An electron around a charged core in a spherical shell: local-energy bounds

In effective atomic units, H = −½∇² + 1/r acts in the 3D continuum region 1 < r < 2, with ψ = 0 on both walls. Bound E, the second level with ℓ = 2, from both sides. Levels are counted within that sector.

Bounds, including intermediate ones, are rounded outwards (lower ones down, upper ones up). Gaps and shortfalls come from the printed numbers.

Since 1/r ≥ 0.5, and the second level without it is at least 21.21, E ≥ 21.71.

Put r = 1 + x and write the radial function as f(x)/r. On 0 < x < 1,
  Hf = [−(1 + 2x + x²)f″ + (8 + 2x)f]/(2 + 4x + 2x²).
The boundary conditions are f(0) = 0 and f(1) = 0. Any such f with one simple node and a bounded local energy e = Hf/f is the second eigenfunction of H − e, with eigenvalue 0, so E lies between the extremes of e. The node is put at x = 1/2. For e to stay finite, f needs f″(0) = 0, f″(1) = 0 and f″(1/2) = 0.

Degree 5 allows:
  f = x(1 − x)(1 − 2x)(1 + 3x − 3x²) = x − 10x³ + 15x⁴ − 6x⁵,
  f′ = 1 − 30x² + 60x³ − 30x⁴,
  f″ = −60x + 180x² − 120x³,
  (2 + 4x + 2x²)·Hf = 68x − 58x² − 260x³ + 160x⁴ + 102x⁵ − 12x⁶,
  e = (34 + 73x + 21x² − 3x³)/(1 + 5x + 4x² − 3x³ − 3x⁴).
Expand both polynomials in x^j(1 − x)^(4 − j):
j | numerator | denominator | ratio
0 | 34 | 1 | 34.0
1 | 209 | 9 | 23.2
2 | 444 | 25 | 17.8
3 | 394 | 24 | 16.4
4 | 125 | 4 | 31.3
The denominators are positive, so f has no other zero and e is a weighted mean of the ratios. Rows 3 and 0 prove 16.4 ≤ E ≤ 34.0.

Degree 7 does better:
  f = x(1 − x)(1 − 2x)(1 + 3x + x² − 8x³ + 4x⁴) = x − 6x³ − 5x⁴ + 30x⁵ − 28x⁶ + 8x⁷,
  f′ = 1 − 18x² − 20x³ + 150x⁴ − 168x⁵ + 56x⁶,
  f″ = −36x − 60x² + 600x³ − 840x⁴ + 336x⁵,
  (2 + 4x + 2x²)·Hf = 44x + 134x² − 492x³ − 352x⁴ + 974x⁵ + 4x⁶ − 328x⁷ + 16x⁸,
  e = (22 + 133x + 109x² − 115x³ − 76x⁴ + 4x⁵)/(1 + 5x + 8x² − 3x³ − 11x⁴ + 4x⁶).
Expand both polynomials in x^j(1 − x)^(6 − j):
j | numerator | denominator | ratio
0 | 22 | 1 | 22.00
1 | 265 | 11 | 24.09
2 | 1104 | 48 | 23.00
3 | 2091 | 99 | 21.12
4 | 1893 | 93 | 20.35
5 | 740 | 32 | 23.13
6 | 77 | 4 | 19.25
Rows 6 and 1, rounded outwards, prove 19.25 ≤ E ≤ 24.10. Subdivision sharpens that to 19.25 ≤ E ≤ 23.03, with e least at x = 1.

The next level in the sector is Δ ≈ 24.7 higher. Polynomials that share a numerical solution's node, near x = 0.5075, are fitted to flatten e about its energy. Checked exactly, they give:
degree | lower | upper | gap/Δ | seconds
7 | 20.3 | 22.9 | 0.11 | 0.007
9 | 21.84 | 21.95 | 0.0045 | 0.01
11 | 21.8980 | 21.9011 | 1.3e-4 | 0.02
13 | 21.899588 | 21.899656 | 2.8e-6 | 0.03
16 | 21.89962144 | 21.89962171 | 1.1e-8 | 0.07

At E ≈ 21.90 the eigenfunction's series begins x − 5.97x³ − 1.17x⁴ + 11.7x⁵, and f begins x − 6x³ − 5x⁴ + 30x⁵. The printed f of degree 7 has ⟨r⟩ ≈ 1.500, against 1.497 for the eigenfunction (both uncertified). Its bounds are 0.15 Δ apart, while its mean energy is only 1.0e-4 Δ below E (from unrounded values). With the node held at 1/2, the fit of degree 16 gives only 21.0 ≤ E ≤ 22.8, a gap of 0.073 Δ. The comparison bound falls short of the best upper bound by 0.0077 Δ (potential's minimum).

Local-energy bounds on the lowest level at four values of ℓ:
ℓ | lower | upper
0 | 5.611 | 5.612
1 | 6.073 | 6.074
2 | 6.994 | 6.995
3 | 8.361 | 8.362
So E lies above the lowest levels of ℓ = 0, 1, 2 and 3.